B–D stretches of bromoborane, deuterated, with 2 quanta

In bromoborane (SMILES BBr), take 2 B–D bonds that share their B atom (with D in place of H), and no other motion. With Δrᵢ a bond's extension and Morse parameters a = 1.68 Å⁻¹, let xᵢ = aᵢΔrᵢ ∈ ℝ, pᵢ = −i∂/∂xᵢ and yᵢ = 1 − exp(−xᵢ). Masses, angles and B3LYP/def2-TZVPP force constants, rounded, give in cm⁻¹

H = 27.9(p₁² + p₂²) − 4.88p₁p₂ + 35300(y₁² + y₂²) + 380y₁y₂.

With eigenvalues E₀ ≤ E₁ ≤ … counted by multiplicity, enclose the cluster E₃ to E₅, in which the bonds share 2 quanta. All claims are about this model, not about experiment.

Bounds, including derived ones and the highest Ritz value, are rounded outwards (lower ones down, upper ones up), and the fraction paid for each cross term is rounded up. Percentages come from the printed numbers.

Uncoupled, the Morse levels are 1984.812(v + ½) − 27.9(v + ½)². In products of those states the cluster's diagonal energies are 5773.5 for |20⟩, |02⟩; 5829.6 for |11⟩. Moving one quantum gives elements such as ⟨20|H|11⟩ = −107.9; for harmonic bonds 1 and 2 with a single quantum it would be −2.44·35.57 + 190/35.57 = −81.4, where 35.57 is √(35300/27.9). The eigenvalues of this block are the usual local-mode estimate, and are not bounds.

To count levels, pay for each cross term out of its two squares (2|ab| ≤ a² + b²). That leaves 0.912 of the pᵢ² terms and 0.994 of the yᵢ² terms, so H is at least a sum of Morse oscillators with levels 1889.775(v + ½) − 25.4448(v + ½)². It gives E₃ ≥ 5503.9, which is 135 too low. But it has just 6 states with at most 2 quanta, and the lowest of the others, |03⟩, proves E₆ ≥ 7241.

That is 1284 above the highest Ritz value in those 6 products, 5956.98, so Temple's inequality, with that Ritz vector's variance, gives E₅ ≥ 5935.79. For the other levels it would divide by spacings inside the cluster. Lehmann's method needs only the outer gap: if (H − λ)(H − 7241) is negative on a j-dimensional space, then E_(6−j) > λ. The table gives the distance between Lehmann's and Ritz's bounds before rounding, for three levels and for the widest in the cluster, which is also given relative to the cluster's spread of 311.

quanta in the basis | functions | E₀ | E₃ | E₅ | widest | widest/spread | time
≤ 2 | 6 | 0.088 | 17 | 21 | 21 | 6.8% | 20 ms
≤ 4 | 15 | 0.00050 | 2.2 | 0.70 | 2.2 | 0.71% | 20 ms
≤ 6 | 28 | 6.9×10⁻⁶ | 0.012 | 0.018 | 0.019 | 0.0061% | 20 ms
≤ 8 | 45 | 1.3×10⁻⁷ | 0.00048 | 0.00031 | 0.00048 | 0.00015% | 30 ms

The best enclosures are 1968.83416 ≤ E₀ ≤ 1968.83417 and the following. The last column is the Ritz state's weight on products with all quanta in one bond, uncertified.

level | enclosure | block's eigenvalue | which is | weight
E₃ | [5638.48135, 5638.48183] | 5645.05 | too high | 0.59
E₄ | [5769.28798, 5769.28831] | 5775.65 | too high | 1.00
E₅ | [5949.81888, 5949.81920] | 5955.78 | too high | 0.41

The same calculation encloses the lower clusters. The lowest 2 levels of a cluster span [156.33, 156.34] with 1 quantum and [130.80, 130.81] with 2. So for these B–D bonds the span provably shrinks from 1 to 2 quanta.

Gaps and ratios use the printed bounds unless stated. Intermediate decimals and uncertified values are each rounded from full precision.